9 repelling beads joined by 8 springs into a tree

Classical beads a to i move in three dimensions. Each of the springs ab, bc, bh, bi, cd, ce, cf, cg has the energy r²/2, and each of the 36 pairs of beads adds 1/r, r being their distance. Springs can cross. Enclose the lowest energy E₀.

Bounds are rounded outwards (lower ones down, upper ones up), the best c down, and energies in other dimensions up. Unless stated otherwise, gaps come from the printed bounds.

For any w > 0, 1/r ≥ m(w) − wr²/2 with m = (3/2)w^(1/3), and equality at w = 1/r³. Giving each pair a weight w leaves Σ m(w) plus a quadratic form in the positions, with the matrix Ω = L − L(w), where L is the springs' graph Laplacian and L(w) that of the weights. So Ω ⪰ 0 proves E₀ ≥ Σ m(w).

Equal weights. The degrees are 1, 4, 5, 1, 1, 1, 1, 1, 1, and det(λ − L) = λ(λ − 1)⁵(λ³ − 11λ² + 31λ − 9). Its lowest nonzero root, 0.3272, must cover the eigenvalue 9w of L(w), so w = 0.03635 (rounded down) and E₀ ≥ 17.88.

Paths. There are 8, 16, 12 pairs at graph distances D = 1, 2, 3. Try w = c/D³. By Cauchy–Schwarz a pair's r² is at most D times the sum of r² along a shortest path, so it loads each spring there by c/D², shared equally among such paths. The loads, divided by c, are
bc: 1 + 7/4 + 12/9 = 4.0833
cd ce cf cg: 1 + 4/4 + 3/9 = 2.3333
ab bh bi: 1 + 3/4 + 4/9 = 2.1944
Loads up to 1 keep Ω ⪰ 0, so c ≈ 0.2449. The unrounded c gives m ≈ 0.9385, 0.4692, 0.3128 and E₀ ≥ 18.76. Testing Ω directly allows c = 0.3748, for 21.62.

Free weights. E is convex in the Gram matrix of the beads, so its minimum in 8 dimensions is easy to find, and its unrounded distances give the best w, here rounded down.
pairs | D | r | w | m | r in 3D
ab bh bi | 1 | 1.311 | 0.443 | 1.14347 | 1.31
bc | 1 | 1.916 | 0.142 | 0.78257 | 1.93
cd ce cf cg | 1 | 1.354 | 0.403 | 1.10797 | 1.36
ac ch ci | 2 | 2.843 | 0.0434 | 0.52713 | 2.86
ah ai hi | 2 | 1.918 | 0.141 | 0.78072 | 1.90
bd be bf bg | 2 | 2.756 | 0.0477 | 0.54400 | 2.77–2.78
de df dg ef eg fg | 2 | 2.023 | 0.12 | 0.73986 | 1.76–2.49
ad ae af ag dh di eh ei fh fi gh gi | 3 | 3.574 | 0.0219 | 0.41967 | 3.20–3.96
Ω has the diagonal 0.144, 2.338, 3.116, 0.124, 0.124, 0.124, 0.124, 0.144, 0.144, and exact elimination finds only the positive pivots 0.144, 0.184, 0.510, 0.003, 0.002, 0.002, 0.0005, 0.002. So E₀ ≥ 24.21. Weights of 14 digits (0.01 s) give 24.23, and with the best of 150 descents in 3D,
24.23 ≤ E₀ ≤ 24.40.

Relative to the upper bound, the gap is 27% with equal weights, 23% with paths, 11% with the best c and 0.70% with free weights. The relaxed optimum spans 6 dimensions (numerically), with Σx² = 19.0, 2.05, 2.05, 2.05, 1.84, 1.84 along its principal axes. The trial has Σx² = 19.4, 4.89, 4.89. Of the gap, from unrounded values, under 0.1% is the quadratic form Ω, and the tangents lose over 99.9%, led by the rows of de (81.0%) and ad (18.6%). The best energies found in 1D (29.83) and in 2D (25.02) obey the same bound.